Bounds on the pair-binding energy of a 12-site piece of the triangular lattice in the attractive Hubbard model

The sites, with one orbital each, lie on a triangular grid:

   1   2   3       4   5
 6   7       8   9      10
                  11  12

The 14 nearest-neighbour bonds are 1–2–3, 4–5, 6–7, 8–9, 11–12, 1–6, 1–7, 2–7, 3–8, 4–9, 5–10, 9–11 and 10–12. The Hamiltonian is H = −t Σ hᵢⱼ + U Σ nᵢ↑nᵢ↓, where hᵢⱼ = Σσ (c†ᵢσ cⱼσ + h.c.) hops along a bond. Here t = 1 and U = −6, so energies are in units of t.

E(N) is the lowest energy of this finite lattice model with N electrons and any spin. We bound Δ = E(12) + E(10) − 2E(11).

Bounds are rounded outwards (lower ones down, upper ones up). Differences and percentages come from the printed numbers.

The one-electron levels are −2.6603, −2.1334, −1.4558, −1, −0.8753, 0, 0.7746, 1 (twice), 1.3419, 1.8431 and 2.1652, so 11 free electrons leave an open shell, with one in the orbital at 0. Site by site, the frontier orbital is (0, 0.52, 0, 0.26, 0, −0.52, 0, −0.52, 0, −0.26, 0.26, 0) at 0.

energy | N = 10 | N = 11 | N = 12 | second difference
free electrons | −16.2496 | −16.2496 | −16.2496 | 0.0000
least interaction energy | −30 | −30 | −36 | −6
best determinant found (upper bounds) | −34.167 | −35.689 | −40.385 | −3.174
Lanczos vector (upper bounds) | −35.774 | −37.353 | −41.745 | −2.813

The Lanczos vectors have spins 0, 1/2 and 0. To prove Δ < 0, a lower bound on E(11) must exceed the mean of its neighbours' upper bounds, −38.7595. For each N we minimize ⟨H⟩ over moments for which ⟨A†B⟩ is a positive semidefinite matrix and ⟨A†(Σnᵢ − N)⟩ = 0, averaging over the four permutations of the sites that preserve H, and verify the dual solution in interval arithmetic. For N = 11 every multiplet has a member with total Sᶻ = ½, so that is fixed too. Rung 0 draws A and B from 1, cᵢσ, nᵢ, nᵢ↑nᵢ↓, cᵢ↑cᵢ↓ and the spins Sᵢ, and each later rung adds a family, all together with adjoints, spin-rotated images and i ↔ j.

rung | added | most moments | seconds | E(10) ≥ | E(11) ≥ | E(12) ≥ | Δ ≥ | Δ ≤
0 | – | 538 | 0.5 | −46.250 | −46.250 | −52.250 | −23.794 | 14.981
1 | nᵢ↓cᵢ↑ on the 12 sites | 772 | 0.7 | −36.882 | −39.109 | −43.085 | −5.261 | 0.699
2 | c†ⱼ↓cᵢ↑cᵢ↓ on the 14 bonds | 1602 | 4.0 | −36.718 | −38.719 | −42.850 | −4.862 | −0.081
3 | nᵢcⱼ↑ on the 14 bonds | 2888 | 16 | −36.160 | −38.212 | −42.169 | −3.623 | −1.095
4 | c†ᵢσ cⱼσ′ and cᵢσ cⱼσ′ on the 14 bonds | 4042 | 33 | −36.154 | −38.185 | −42.165 | −3.613 | −1.149

Rung 2 is the first to prove Δ < 0, so no chemical potential makes N = 11 the ground state. Moving one electron between two separate copies that hold 11 each lowers their total energy by 1.149 to 3.613. The last brackets on the three energies are 0.380, 0.832 and 0.420 wide, which makes that on Δ 2.464 wide, or 88% of the trial states' |Δ|.

Rung 3 gives these bounds when it is told less about the sector. With only the mean number fixed, it admits an equal mixture of 10 and 12 electrons, so no list of operators could prove Δ < 0.

rung 3 with | E(10) ≥ | E(11) ≥ | E(12) ≥ | Δ ≥ | Δ ≤
no condition on Sᶻ | −36.160 | −39.214 | −42.169 | −3.623 | 0.909
only ⟨Σnᵢ⟩ = N | −36.160 | −39.214 | −42.169 | −3.623 | 0.909

These are some of the last rung's uncertified moments, with the symmetry-averaged trial states' in brackets.

moment | N = 10 | N = 11 | N = 12
⟨n₁⟩ | 0.652 (0.690) | 0.596 (0.594) | 0.600 (0.567)
⟨n₂⟩ | 0.661 (0.486) | 0.959 (0.937) | 1.175 (1.323)
⟨n₃⟩ | 1.101 (1.302) | 1.003 (1.033) | 0.987 (0.812)
⟨n₄⟩ | 0.866 (0.798) | 0.994 (1.026) | 1.110 (1.185)
⟨n₅⟩ | 1.018 (1.127) | 0.995 (0.981) | 0.983 (0.887)
⟨n₆⟩ | 0.539 (0.422) | 0.891 (0.785) | 1.161 (1.190)
⟨n₈⟩ | 0.725 (0.545) | 0.990 (1.011) | 1.199 (1.393)
Σ⟨nᵢ↑nᵢ↓⟩ | 4.178 (4.180) | 4.387 (4.303) | 5.194 (5.204)

Around other electron numbers, rung 2 gives:

N | E(N) ≥ | E(N) ≤ | Δ ≥ | trial Δ | Δ ≤
7 | −25.786 | −24.392 | – | – | –
8 | −30.080 | −29.271 | 0.288 | 3.070 | 4.688
9 | −32.468 | −31.080 | −4.638 | −2.885 | −0.109
10 | −36.718 | −35.774 | 0.361 | 3.115 | 5.003
11 | −38.719 | −37.353 | −4.862 | −2.813 | −0.081
12 | −42.850 | −41.745 | 0.212 | 3.061 | 5.271
13 | −44.559 | −43.076 | −5.025 | −2.868 | 0.098
14 | −48.327 | −47.275 | −0.023 | 3.055 | 5.159
15 | −50.014 | −48.419 | – | – | –